Two protons and three neutrons in the 0g9/2 shell with a delta force: bounds on the lowest I = 27/2, T = 1/2 level

Two protons and three neutrons occupy one j = 9/2 orbit, a finite basis of 20 states, as in the simplest model of ⁸⁵Mo on a ⁸⁰Zr core. In MeV,
H = −2 n₀ − 2.06 n₁ − 0.48 n₂ − 0.9 n₃ − 0.25 n₄ − 0.73 n₅ − 0.15 n₆ − 0.8 n₇ − 0.08 n₈ − 1.45 n₉,
where n_J counts the pairs of angular momentum J = 0, …, 9 (isospin 1 for even J, 0 for odd). The pair energies are those of an attractive contact force whose spin-triplet strength is 2 times its singlet strength, scaled and rounded. Bound E, the lowest of the six levels with total spin I = 27/2 and isospin T = 1/2.

Bounds are rounded outwards (lower ones down, upper ones up), and the certificate's collected terms down. Gaps and percentages come from the printed numbers.

⟨H⟩ depends only on the mean n_J ≥ 0, so minimizing it under any conditions that every state obeys bounds E from below. There are 5·4/2 = 10 pairs, so E ≥ 10·(−2.06) = −20.6. Written as a sum over pairs, T² fixes Y = n₀ + n₂ + n₄ + n₆ + n₈ at T(T + 1)/2 + 3·5·3/8 = 6. Likewise I² fixes X = 2 n₁ + 6 n₂ + 12 n₃ + 20 n₄ + 30 n₅ + 42 n₆ + 56 n₇ + 72 n₈ + 90 n₉ at I(I + 1) + 5·3·j(j + 1) = 783/4 + 1485/4 = 567. These sum rules give −12.28, at n₀ = 25/8, n₈ = 23/8 and n₉ = 4.

The square of the rank-k multipole operator (k = 2, …, 9) can't be negative. Recoupled into pairs, it is G_k = 5 + 2 Σ R_k(J) n_J ≥ 0, with R_k(J) = −10(−1)^J{9/2 9/2 J; 9/2 9/2 k} (a 6j symbol). The isovector one (k ≥ 1) is G′_k = 15 + 2 (Σ_(J even) − 3 Σ_(J odd)) R_k(J) n_J ≥ 0. The SO(5) quasi-spin Casimir gives n₀ = [(5 − v)(21 − v)/4 + t(t + 1) − 3/4]/10 at seniority v and reduced isospin t. State counting allows (v, t) = (5, 1/2), so n₀ = 0.

Of these 18 inequalities the minimum violates seven. Each step imposes the violated one that raises the bound most. Only the closest runners-up are named, and bounds come from the unrounded minima.
1. Imposing n₀ ≤ 0 gives E ≥ −7.84, at n₁ = 225/88, n₈ = 6 and n₉ = 127/88. In its place, G₅ (which was −2.3) would give −11.02, G′₁ (which was −8.3) would give −11.27 and G₃ (which was −1.7) would give −11.58.
2. G₃ = 5 − (6006 n₀ + 4550 n₁ + 2093 n₂ − 555 n₃ − 2429 n₄ − 2709 n₅ − 1120 n₆ + 1568 n₇ + 2940 n₈ − 1764 n₉)/3003 is −3.90 there. Imposing G₃ ≥ 0 gives E ≥ −7.72, at n₁ ≈ 0.9832, n₂ ≈ 2.098, n₈ ≈ 3.902 and n₉ ≈ 3.017. In its place, G′₂ (which was −5.4) would give −7.75 and G′₄ (which was −0.44) would give −7.84.
Now all 18 hold. For a certificate, subtract the conditions with rounded multipliers, collect terms, and give all 10 pairs the lowest coefficient:
H ≥ H − 1.443 (−n₀) − 0.03093 G₃ − 1.53 (Y − 6) − 0.006193 (X − 567)
≥ 12.5367 − 2.0252 n₀ − 2.0256 n₁ − 2.0257 n₂ − 0.9801 n₃ − 1.9289 n₄ − 0.9437 n₅ − 1.9517 n₆ − 1.1307 n₇ − 2.0257 n₈ − 2.0256 n₉
≥ 12.5367 − 10·2.0257 ≥ −7.73. The unrounded certificate, which isn't printed, proves the stronger −7.72.
Leaving out one group at a time, the linear program falls to −10.08 without seniority and to −7.75 without the odd-rank G_k, and can spare the G′_k or the even-rank G_k.

Trial states in this sector bound E from above. One of greatest G₂, with n_J ≈ 0, 0.30, 0.92, 0.16, 0.93, 0.42, 1.01, 0.61, 3.13, 2.50, gives E ≤ −6.27. The best I = 27/2, T = 1/2 vector in 25 determinants (10 ms), with n_J ≈ 0, 0.61, 0.62, 0.10, 0.76, 0.34, 1.36, 0.62, 3.26, 2.31, gives E ≤ −6.41. The best vector's excess of 1.32 MeV over −7.73 comes from the certificate's terms (multiplier times value in the unrounded state), led by 0.895·0.623 for n₇ (42%), 1.082·0.344 for n₅ (28%), 1.0456·0.104 for n₃ (8%), 0.074·1.36 for n₆ (8%) and 0.03093·2.92 for G₃ (7%).

For O of the form a†a†a† (T1) or a†a†a (T2), the three-body terms of O†O + OO† ≥ 0 cancel, which leaves 49 matrix conditions on the n_J, of size ≤ 10. Step 2 violates ten, above all T2 at rank 3/2 and isospin 1/2. That one implies −72 n₀ − 64 n₁ − 13 n₂ + 56 n₃ + 76 n₄ + 74 n₅ + 57 n₆ − 8 n₇ − 38 n₈ + 54 n₉ ≥ 0, where step 2 has −76, and this cut alone gives −7.67. With all 49, a minimum (uncertified) has n_J ≈ 0, 0.74, 1.71, 0.00, 0.47, 0.00, 0.35, 0.33, 3.46, 2.92.
conditions | E ≥ | gap | time
sum rules | −12.28 | 296% | <1 ms
linear program | −7.72 | 66% | 3 ms
+ T1 | −7.72 | 66% | 30 ms
+ T2 | −7.31 | 45% | 90 ms
Gaps to the upper bound are shares of the 1.98 MeV spread of the pair energies. So −7.31 ≤ E ≤ −6.41 MeV, with the lower bound from the T2 row, whose own certificate isn't printed.

Nearby spins have these numbers of levels, two lower bounds and upper bound.
I | levels | linear program | + T1, T2 | E ≤
19/2 | 16 | −9.59 | −9.27 | −7.47
21/2 | 14 | −9.87 | −9.42 | −7.62
23/2 | 11 | −9.32 | −8.92 | −7.57
25/2 | 9 | −9.17 | −8.71 | −7.52
27/2 | 6 | −7.72 | −7.31 | −6.41
29/2 | 5 | −7.54 | −7.09 | −5.95
31/2 | 3 | −7.35 | −6.84 | −5.62
33/2 | 2 | −7.14 | −6.57 | −5.78
A further trial vector, of unrestricted spin, puts the lowest T = 1/2 level at or below −9.65. Run on all 19 possible spins, listed or not, the linear program leaves I = 1/2, 3/2, 5/2, 7/2, 9/2, 11/2, 13/2, 15/2, 17/2 or 21/2 for it, the least bound among the rest being −9.59 at I = 19/2. Adding T1 and T2 leaves I ≤ 17/2, the least bound among the rest being −9.42 at I = 21/2.